Entropy of a four-colour plaquette model on the square lattice

Each site of the infinite square lattice has one of the colours a, b, c, d. Counting the distinct colours in it, each 2×2 block has Boltzmann weight 1 with one colour, two colours or four colours; and is otherwise forbidden. Bound κ = lim Z^(1/N), where Z sums these weights on a rectangle of N sites with free boundaries. The entropy per site is ln κ.

Bounds are rounded outwards (lower ones down, upper ones up). Gaps and percentages come from the printed numbers.

Let λₙ and μₙ be the growth factors of Z per row on an open strip and on a cylinder, with rows of n sites. Building Z column by column instead uses a matrix S that is symmetric, because the weights are mirror symmetric. Rayleigh's principle for S, with half of a strip as trial vector, gives κ^(n−m) ≥ λₙ/λₘ for odd m < n, and tr Sⁿ gives κⁿ ≤ μₙ for even n (Calkin–Wilf).

Each growth factor is the top eigenvalue of a transfer matrix T. Rows equivalent under spatial symmetry or any permutation of the states form one class. Entry (i, j) sums the weights of all rows of class j that can follow one of class i. Rows that are forbidden, or that nothing can follow, are left out.

Strip of 1, on a alone: λ₁ = 4.
Strip of 2, on aa, ab: T = [4 6; 2 4], so λ₂ = 4 + 2√3 ≈ 7.4641. Closing it changes nothing, so μ₂ = λ₂.
Strip of 3, on aaa, aab, aba, abc: T = [4 12 6 6; 2 8 2 4; 2 4 4 0; 1 4 0 4] maps (33, 19, 13, 10) to (498, 284, 194, 149), so 149/10 ≤ λ₃ ≤ 498/33. Numerically, λ₃ ≈ 14.974.
Cylinder of 3, on aaa, aab, abc: T = [4 18 0; 2 8 0; 0 0 4] has the characteristic factor x² − 12x − 4, so μ₃ = 6 + 2√10 ≈ 12.325.
Strip of 4, on aaaa, aaab, aaba, aabb, aabc, abab, abac, abba, abbc, abca, abcd: T = [4 12 12 6 12 6 12 6 6 0 0; 2 8 6 4 6 2 6 2 4 2 2; 2 6 6 2 2 2 4 2 2 0 0; 2 8 4 4 8 2 4 2 4 2 4; 1 3 1 2 7 0 2 1 3 2 2; 2 4 4 2 0 4 0 2 0 0 0; 1 3 2 1 2 0 4 0 2 0 0; 2 4 4 2 4 2 0 4 0 0 4; 1 4 2 2 6 0 4 0 4 2 0; 0 2 0 1 4 0 0 0 2 4 0; 0 2 0 2 4 0 0 2 0 0 4] maps (46, 26, 18, 25, 13, 13, 9, 16, 14, 6, 7) to (1384, 780, 554, 766, 385, 402, 275, 488, 418, 181, 214), so 385/13 ≤ λ₄ ≤ 402/13. Numerically, λ₄ ≈ 30.228.
Cylinder of 4, on aaaa, aaab, aabb, aabc, abab, abac, abcd: T = [4 24 12 0 6 12 0; 2 12 4 0 2 4 0; 2 8 6 0 2 0 4; 0 0 0 10 0 0 0; 2 8 4 0 4 0 0; 1 4 0 0 0 4 0; 0 0 4 0 0 0 4] has the characteristic factor x⁵ − 30x⁴ + 152x³ + 208x² − 672x + 128, so μ₄ ≈ 23.077.

Each eigenvalue lies between a Rayleigh quotient and the largest ratio (Tv)ᵢ/vᵢ of a positive vector (Collatz–Wielandt), and what follows uses those enclosures unrounded, or the exact values. The table takes the best m, and gives the least gap so far in ln κ over the entropy, Δ ≈ 0.72 per site. The time at n = 5 includes finding μ₅.
n | m | κ ≥ | κ ≤ | gap/Δ | time
2 | 1 | 1.8660 | 2.7321 | 53% | <0.01 s
3 | 1 | 1.9348 | – | 48% | <0.01 s
4 | 3 | 2.0186 | 2.1918 | 11% | <0.01 s
5 | 3 | 2.0239 | – | 11% | 0.02 s
6 | 5 | 2.0348 | 2.1055 | 4.7% | 0.06 s
7 | 5 | 2.0366 | – | 4.6% | 0.07 s
8 | 7 | 2.0409 | 2.0793 | 2.6% | 1 s
9 | 7 | 2.0417 | – | 2.5% | 3 s

Altogether 2.0417 ≤ κ ≤ 2.0793, so 0.713 ≤ ln κ ≤ 0.733. Averaging each interaction independently, like Pauling, gives κ ≈ 4 × 7/16 = 1.7500, whose logarithm lies 21% of Δ below the lower bound.